Density-matrix bounds for hydroxydiazomethane (HOCHNN) as it twists about C–O, (8e, 6o)

The model geometry is C1, with these bond lengths in Å: N1–N2 1.14; C–N2 1.29; C–O 1.36; C–H1 1.08; O–H2 0.96. Angles: N1–N2–C 180°, O–C–N2 119°, H1–C–N2 118°, H2–O–C 110°, O–C–H1 122°. Dihedral: H2–O–C–N2 −102°. From there the two halves turn rigidly about C–O, until the dihedral N2–C–O–H2 is θ = 0°, 30°, 60°, 90°, 120°, 150° and 180°. At each point H is the Coulomb Hamiltonian of 8 electrons in the 6 natural orbitals of a singlet CASSCF/cc-pVDZ solution, with 11 inner orbitals kept full. This finite model is defined by its integrals in double precision, and its lower bounds say nothing about the continuum.

Orbitals at 90° (main atomic weights):
1: on N1; N1 2s 63%, N1 2p 32%
2: π(N1–N2, C–N2); N2 2p 62%, N1 2p 21%
3: π(N1–N2); N2 2p 59%, N1 2p 40%
4: nonbonding; N1 2p 50%, C 2p 47%
5: π*(N1–N2, C–N2); N2 2p 37%, C 2p 31%, N1 2p 28%
6: π*(N1–N2); N1 2p 60%, N2 2p 38%

E(θ) is H's lowest singlet eigenvalue, in millihartree (mEh) from −222.700 hartree. The correlation energy will mean its depth below the restricted Hartree–Fock solution of H that is reached from Φ, the closed-shell determinant of these orbitals with most weight in that state. How do the lower bounds hold up along this path, and do MP2 or coupled cluster fall below them?

Energy bounds are rounded outwards (lower ones down, upper ones up), and MP2, CCSD and CCSD(T) energies towards E. The bounds' gaps, and the percentages that follow, come from the printed numbers.

⟨H⟩ is linear in the one- and two-electron density matrices (the moments), so its minimum under conditions that every state obeys is a lower bound, here certified in interval arithmetic. The minimizing moments are called the optimum. With annihilators a, occupations n = a†a and their total N, ⟨B†B⟩ ≥ 0 for any linear combination B of monomials aa (D), a†a† (Q) or a†a (G). For aaa (T1) or a†aa (T2), the three-electron terms cancel in ⟨B†B + BB†⟩ ≥ 0. The moments are spin-invariant, and obey the sum rules ⟨X(N − 8)⟩ = ⟨XS_z⟩ = 0 for X = 1 or a†a.

Full CI gives the trial state Ψ, which is numerically exact, so the gaps below are the lower bounds' own slack.
θ | natural occupations | weight of Φ | correlation energy | E ≤
0° | 1.99 1.98 1.94 1.91 0.11 0.07 | 0.91 | 94.0 | −91.413
30° | 1.99 1.98 1.94 1.91 0.11 0.07 | 0.91 | 94.6 | −93.318
60° | 1.99 1.98 1.93 1.92 0.11 0.07 | 0.91 | 95.4 | −96.932
90° | 1.99 1.98 1.93 1.92 0.10 0.07 | 0.91 | 95.7 | −98.800
120° | 1.99 1.98 1.93 1.92 0.11 0.07 | 0.91 | 95.4 | −96.966
150° | 1.99 1.98 1.94 1.91 0.11 0.07 | 0.91 | 94.9 | −93.379
180° | 1.99 1.98 1.94 1.91 0.11 0.07 | 0.91 | 94.7 | −92.260

Lower bounds, with each gap as a share of the correlation energy:
θ | DQ | DQG | DQG+T1 | DQG+T1+T2
0° | −293 (214%) | −96.16 (5.1%) | −95.30 (4.1%) | −91.933 (0.55%)
30° | −297 (215%) | −98.10 (5.1%) | −97.24 (4.1%) | −93.841 (0.55%)
60° | −305 (218%) | −101.79 (5.1%) | −100.92 (4.2%) | −97.460 (0.55%)
90° | −309 (220%) | −103.70 (5.1%) | −102.81 (4.2%) | −99.330 (0.55%)
120° | −306 (219%) | −101.86 (5.1%) | −100.97 (4.2%) | −97.493 (0.55%)
150° | −300 (218%) | −98.24 (5.1%) | −97.36 (4.2%) | −93.903 (0.55%)
180° | −297 (216%) | −97.10 (5.1%) | −96.23 (4.2%) | −92.784 (0.55%)
mean seconds | 0.07 | 0.1 | 0.2 | 1.5

Next is the DQG optimum, uncertified. An eigenvalue is the least value of a condition's mean square over B with coefficients of norm 1 (– if above −10⁻⁵).
θ | DQG gap | largest difference from Ψ's occupations | T1 eigenvalue | T2 eigenvalue | gap closed by T1
0° | 4.747 | 0.014 | −0.0069 | −0.012 | 18%
30° | 4.782 | 0.014 | −0.0069 | −0.012 | 18%
60° | 4.858 | 0.014 | −0.0070 | −0.012 | 18%
90° | 4.90 | 0.014 | −0.0070 | −0.012 | 18%
120° | 4.894 | 0.014 | −0.0070 | −0.012 | 18%
150° | 4.861 | 0.014 | −0.0070 | −0.012 | 18%
180° | 4.84 | 0.014 | −0.0070 | −0.012 | 18%

At 0°, Ψ has the leading weights |222200⟩ 0.911, |222020⟩ 0.037, |220202⟩ 0.019 (digits are occupations of that point's natural orbitals, in order). The DQG optimum violates T2, for example on orbitals 3 [π(N1–N2)], 5 [π*(N1–N2, C–N2)] and 6 [π*(N1–N2)]. Take B₁ = a†₅↓a₆↑a₅↑ and B₂ = a†₃↓a₆↑a₃↑ (braces are anticommutators).
rounded mean of | Ψ | DQG
{B₁†, B₁} = n₅↑(1−n₅↓)n₆↑ + (1−n₅↑)n₅↓(1−n₆↑) = n₅↓ − n₅↑n₅↓ + n₅↑n₆↑ − n₅↓n₆↑ | 0.0069 | 0.0037
{B₂†, B₂} = n₃↑(1−n₃↓)n₆↑ + (1−n₃↑)n₃↓(1−n₆↑) | 0.0008 | 0.0015
{B₁†, B₂} = [n₆↑ + (1−n₆↑)]a†₃↓a†₅↑a₅↓a₃↑ = a†₃↓a†₅↑a₅↓a₃↑ | 0.0023 | 0.0052
In the last column the cross term's size exceeds the Cauchy–Schwarz limit √(0.0037×0.0015) = 0.0024. For B = B₁ − B₂, ⟨B†B + BB†⟩ = 0.0037 + 0.0015 − 2×0.0052 = −0.0052, against 0.0031 in Ψ. Alone, this 2×2 block, the better of two tried, gives E ≥ −95.97, closing 4.0% of the gap.

At 90°, where the DQG gap is largest in mEh, Ψ has the leading weights |222200⟩ 0.914, |222020⟩ 0.033, |220202⟩ 0.020. The DQG optimum violates T2, for example on orbitals 3 [π(N1–N2)], 5 [π*(N1–N2, C–N2)] and 6 [π*(N1–N2)]. Take B₁ = a†₅↓a₆↑a₅↑ and B₂ = a†₃↓a₆↑a₃↑.
rounded mean of | Ψ | DQG
{B₁†, B₁} = n₅↑(1−n₅↓)n₆↑ + (1−n₅↑)n₅↓(1−n₆↑) = n₅↓ − n₅↑n₅↓ + n₅↑n₆↑ − n₅↓n₆↑ | 0.0070 | 0.0036
{B₂†, B₂} = n₃↑(1−n₃↓)n₆↑ + (1−n₃↑)n₃↓(1−n₆↑) | 0.0009 | 0.0015
{B₁†, B₂} = [n₆↑ + (1−n₆↑)]a†₃↓a†₅↑a₅↓a₃↑ = a†₃↓a†₅↑a₅↓a₃↑ | 0.0025 | 0.0054
In the last column the cross term's size exceeds the Cauchy–Schwarz limit √(0.0036×0.0015) = 0.0023. For B = B₁ − B₂, ⟨B†B + BB†⟩ = 0.0036 + 0.0015 − 2×0.0054 = −0.0057, against 0.0029 in Ψ. Alone, this 2×2 block gives E ≥ −103.50, closing 4.1% of the gap.

That optimum also violates T1, for example on orbitals 1 [on N1], 3 [π(N1–N2)], 4 [nonbonding], 5 [π*(N1–N2, C–N2)] and 6 [π*(N1–N2)]. Take B₁ = a₃↑a₁↓a₁↑, B₂ = a₅↓a₄↑a₃↑ and B₃ = a₆↓a₆↑a₃↑.
rounded mean of | Ψ | DQG
{B₁†, B₁} = n₁↑n₁↓n₃↑ + (1−n₁↑)(1−n₁↓)(1−n₃↑) = 1 − n₁↑ − n₁↓ − n₃↑ + n₁↑n₁↓ + n₁↑n₃↑ + n₁↓n₃↑ | 0.9635 | 0.9585
{B₂†, B₂} = n₃↑n₄↑n₅↓ + (1−n₃↑)(1−n₄↑)(1−n₅↓) | 0.0110 | 0.0092
{B₃†, B₃} = n₃↑n₆↑n₆↓ + (1−n₃↑)(1−n₆↑)(1−n₆↓) | 0.0038 | 0.0043
{B₁†, B₂} = [n₃↑ + (1−n₃↑)]a†₁↑a†₁↓a₅↓a₄↑ = a†₁↑a†₁↓a₅↓a₄↑ | −0.0004 | −0.0003
{B₁†, B₃} = [n₃↑ + (1−n₃↑)]a†₁↑a†₁↓a₆↓a₆↑ = a†₁↑a†₁↓a₆↓a₆↑ | −0.0555 | −0.0580
{B₂†, B₃} = [n₃↑ + (1−n₃↑)]a†₄↑a†₅↓a₆↓a₆↑ = a†₄↑a†₅↓a₆↓a₆↑ | 0.0000 | −0.0044
For B = B₁ + 5B₂ + 12B₃, the last column gives ⟨B†B + BB†⟩ = 0.9585 + 25×0.0092 + 144×0.0043 − 10×0.0003 − 24×0.0580 − 120×0.0044 = −0.1153, against 0.4497 in Ψ. Alone, this 3×3 block gives E ≥ −103.66, closing 0.8% of the gap.

At 180°, Ψ has the leading weights |222200⟩ 0.912, |222020⟩ 0.036, |220202⟩ 0.019. The DQG optimum violates T2, for example on orbitals 3 [π(N1–N2)], 5 [π*(N1–N2, C–N2)] and 6 [π*(N1–N2)]. Take B₁ = a†₅↓a₆↑a₅↑ and B₂ = a†₃↓a₆↑a₃↑.
rounded mean of | Ψ | DQG
{B₁†, B₁} = n₅↑(1−n₅↓)n₆↑ + (1−n₅↑)n₅↓(1−n₆↑) = n₅↓ − n₅↑n₅↓ + n₅↑n₆↑ − n₅↓n₆↑ | 0.0070 | 0.0036
{B₂†, B₂} = n₃↑(1−n₃↓)n₆↑ + (1−n₃↑)n₃↓(1−n₆↑) | 0.0009 | 0.0015
{B₁†, B₂} = [n₆↑ + (1−n₆↑)]a†₃↓a†₅↑a₅↓a₃↑ = a†₃↓a†₅↑a₅↓a₃↑ | 0.0024 | 0.0053
In the last column the cross term's size exceeds the Cauchy–Schwarz limit √(0.0036×0.0015) = 0.0023. For B = B₁ − B₂, ⟨B†B + BB†⟩ = 0.0036 + 0.0015 − 2×0.0053 = −0.0055, against 0.0031 in Ψ. Alone, this 2×2 block, the better of two tried, gives E ≥ −96.91, closing 3.9% of the gap.

MP2, CCSD (iterated from the CISD amplitudes) and CCSD(T) are floating-point values for the same H, on the restricted Hartree–Fock solution that Φ relaxes to.
θ | HOMO–LUMO gap (hartree) | MP2 | CCSD | CCSD(T)
0° | 0.55 | −65.0 | −88.1 | −90.35
30° | 0.55 | −67.4 | −90.0 | −92.25
60° | 0.55 | −71.8 | −93.7 | −95.86
90° | 0.55 | −74.2 | −95.7 | −97.73
120° | 0.55 | −72.0 | −93.8 | −95.89
150° | 0.55 | −67.6 | −90.1 | −92.30
180° | 0.55 | −66.2 | −89.0 | −91.17
All the values shown lie above the upper bounds, and so above E.

One point's lower bound and another's upper bound enclose E(0°) − E(90°), which the trial energies put at 7.387.
conditions | at least | at most | width over that
DQG | −96.16 − (−98.800) = 2.64 | −91.413 − (−103.70) = 12.287 | 131%
DQG+T1 | −95.30 − (−98.800) = 3.5 | −91.413 − (−102.81) = 11.397 | 107%
DQG+T1+T2 | −91.933 − (−98.800) = 6.867 | −91.413 − (−99.330) = 7.917 | 14%
DQG+T1+T2 proves that 90° is the lowest of these points in this orbital space, whereas DQG+T1 cannot rule out 60° or 120°.